A bulk donor with uniaxial chiral spin–orbit coupling, in a Zeeman field

In effective atomic units, H = ½p² + (σ_xp_x + σ_yp_y) + 0.2σ_zp_z − 0.2σ_z − 1/r, with Pauli matrices σ. Enclose E, the lowest level with J_z = L_z + σ_z/2 = 3/2, in the 3D continuum.

Bounds, including intermediate ones, are rounded outwards (lower ones down, upper ones up). Gaps and percentages come from the printed numbers.

Without the attraction, H₀ has the lowest band ½p² − √(p_x² + p_y² + (0.2p_z − 0.2)²). At its minimum the spin makes an angle with the field whose cosine is 5/24, and the energy is E₀ = −1²/2 − 0.2²/1.92 = −25/48.

Absorbing the coupling into a matrix gauge field costs at most (0.04 + 1 + 1)/2, so the diamagnetic inequality gives E ≥ −0.5 − 1.02 − 0.2 = −1.72. Giving 0.165p² to the attraction puts its lowest level in this sector, n = 2, at −0.125/0.33. Then the band of H₀ − 0.165p² starts at −1²/1.34 − 0.67·0.2²/1.92 ≥ −0.7603. Together, E ≥ −1.1391. From above, the trial function r e^(−λr) with nℓ, m, spin = 2p, 1, ↑ has ⟨H⟩ = 0.5λ² − 0.5λ − 0.2, and λ = 0.5 gives E ≤ −0.325.

To prove E ≥ ε, show that H − ε has no negative eigenvalue. For a share t of the kinetic energy, write H − ε = [t(p² + λ²)/2 − 1/r] + W. The bracket is diagonal in the Sturmians, which are Coulomb functions with the common exponent λ and ⟨1/r⟩ = 1, here times i^ℓ. Its entries are tλn − 1, with n = radial nodes + ℓ + 1, so only the first few are negative. If W ≥ 0, then W ≥ WP(PWP)⁻¹PW for any projector P (Aronszajn), and with P on a few Sturmians that leaves a finite matrix. For one function φ, with w = ⟨s, Wφ⟩ on each Sturmian s, the determinant changes sign, so that one negative eigenvalue is lifted, if ⟨φ, Wφ⟩ + Σw²/(tλn − 1) < 0. Sturmians left out of a table have w = 0.

Take t = 0.28, λ = 1.5 and ε = −1.03. Then the band of H₀ − 0.14p² starts at −1²/1.44 − 0.72·0.2²/1.92 ≥ −0.70945. That is at least ε + tλ²/2 = −0.715, so W ≥ 0. For the single Sturmian φ with nℓ, m, spin = 2p, 1, ↑,
  Wφ = [2.16/r − 0.095 + (σ_xp_x + σ_yp_y) + 0.2σ_zp_z − 0.2σ_z]φ.
The table has each operator's element between s and φ at λ = 1. By scaling, w is their sum with the weights −0.095/1.5 ≈ −0.063333, 1, 0.2 and −0.2/1.5 ≈ −0.13333, plus 2.16 for s = φ.
s (nℓ, m, spin) | overlap | σ_xp_x + σ_yp_y | σ_zp_z | σ_z | w | tλn − 1 | w²/(tλn − 1)
2p, 1, ↑ | 2 | 0 | 0 | 2 | 1.767 | −0.16 | −19.51
3p, 1, ↑ | −1 | 0 | 0 | −1 | 0.1967 | 0.26 | 0.1488
3d, 2, ↓ | 0 | −2 | 0 | 0 | −2.000 | 0.26 | 15.38
3d, 1, ↑ | 0 | 0 | 1 | 0 | 0.2000 | 0.26 | 0.1538
The last column and ⟨φ, Wφ⟩ = 1.767 add up to −2.1 < 0. That lifts the bracket's only negative entry, so E ≥ −1.03.

A mixture φ = Σ c·s does better, at t = 0.29, λ = 1.2 and ε = −0.965. Then the band of H₀ − 0.145p² starts at −1²/1.42 − 0.71·0.2²/1.92 ≥ −0.71902. That covers ε + tλ²/2 = −0.7562. With ⟨X⟩ for ⟨s, Xφ⟩ at λ = 1.2,
  w = ⟨s, Wφ⟩ = 0.852·n·c + 0.245⟨1⟩ + ⟨σ_xp_x + σ_yp_y⟩ + 0.2⟨σ_zp_z⟩ − 0.2⟨σ_z⟩.
s (nℓ, m, spin) | c | ⟨1⟩ | ⟨σ_xp_x + σ_yp_y⟩ | ⟨σ_zp_z⟩ | ⟨σ_z⟩ | w | tλn − 1 | w²/(tλn − 1)
2p, 1, ↑ | 15 | 25.000 | −16.000 | −1.0000 | 25.000 | 10.485 | −0.304 | −361.63
3p, 1, ↑ | 0 | −12.500 | 0 | 0 | −12.500 | −0.56250 | 0.044 | 7.1911
3d, 2, ↓ | 8 | 20.000 | −30.000 | 0 | −20.000 | −0.65200 | 0.044 | 9.6615
3d, 1, ↑ | −1 | −2.5000 | 0 | 15.000 | −2.5000 | 0.33150 | 0.044 | 2.4976
4p, 1, ↑ | 0 | 0 | 5.0596 | 0.31623 | 0 | 5.1228 | 0.392 | 66.947
4d, 2, ↓ | 0 | −8.1650 | 0 | 0 | 8.1650 | −3.6334 | 0.392 | 33.678
4d, 1, ↑ | 0 | 1.0206 | 0 | 0 | 1.0206 | 0.045927 | 0.392 | 0.00538
4f, 2, ↓ | 0 | 0 | 2.4495 | −9.7980 | 0 | 0.48990 | 0.392 | 0.612
4f, 1, ↑ | 0 | 0 | 6.1968 | −1.5492 | 0 | 5.8870 | 0.392 | 88.410
Here Σ cw = 151.7 and the last column sums to −152.6. Their total is negative, so E ≥ −0.965.

Now P takes all Sturmians with n ≤ N. The upper bound is Rayleigh–Ritz's in the same shells, with its own λ, and both are checked in interval arithmetic.
N | functions | λ | t | lower | upper | gap/binding | seconds, given λ
2 | 1 | 1.4 | 0.3 | −1.03 | −0.32 | 1.9 | 0.009
3 | 4 | 1.3 | 0.275 | −0.940 | −0.814 | 0.34 | 0.01
4 | 9 | 1.3 | 0.26 | −0.911 | −0.853 | 0.16 | 0.01
6 | 25 | 1.3 | 0.247 | −0.8896 | −0.8845 | 0.014 | 0.01
8 | 49 | 1.3 | 0.246 | −0.88768 | −0.88728 | 0.0011 | 0.02
11 | 100 | 1.3 | 0.246 | −0.8875264 | −0.8875209 | 1.5e-5 | 0.03
15 | 196 | 1.3 | 0.24 | −0.887524344 | −0.887524322 | 6.0e-8 | 0.04
The binding energy obeys 0.366690988 ≤ E₀ − E ≤ 0.366691011, and relative gaps use its lower end. The earlier lower bounds fall short of the best upper one by 227% (diamagnetic inequality), 69% (shared kinetic energy), 39% (one-function projection) and 21% (mixture).

Perturbation theory from −1/8 adds −0.2 at first order, and −2.02 (ℓ = 2) at second order. Its total, −2.35, is below the best lower bound by 399% of the binding energy.

Keeping only the lowest angular momenta, at N = 11 and the same λ, with t searched afresh:
max ℓ | its weight in ψ at N = 15 (uncertified) | lower | upper
1 | 0.5512 | −1.02 | −0.32
2 | 0.3539 | −0.932 | −0.842
3 | 0.0641 | −0.905 | −0.867
4 | 0.0234 | −0.8916 | −0.8837
5 | 0.0053 | −0.8888 | −0.8860

The best Ritz function's moments (uncertified), with the first trial's in brackets, are ⟨1/r⟩ ≈ 0.517 (0.250), ⟨r⟩ ≈ 2.31 (5.00), ⟨σ_xp_x + σ_yp_y⟩ ≈ −1.15 (0), ⟨σ_zp_z⟩ ≈ −0.0317 (0) and ⟨σ_z⟩ ≈ 0.252 (1.00).

Other levels, bounded the same way:
sector | level | lower | upper | level − E ≥ | ≤
J_z = 1/2 | 1 | −1.29760 | −1.29759 | −0.41008 | −0.41006
J_z = −1/2 | 1 | −1.19431 | −1.19430 | −0.30679 | −0.30677
J_z = −3/2 | 1 | −0.85937 | −0.85935 | 0.02815 | 0.02818

Varying a factor on the coupling:
factor | E₀ | binding at least | at most
0.3 | −0.2018 | 0.16319 | 0.16320
0.7 | −0.2875 | 0.30175 | 0.30176
1 | −25/48 | 0.36669 | 0.36670
1.4 | −0.9906 | 0.44074 | 0.44075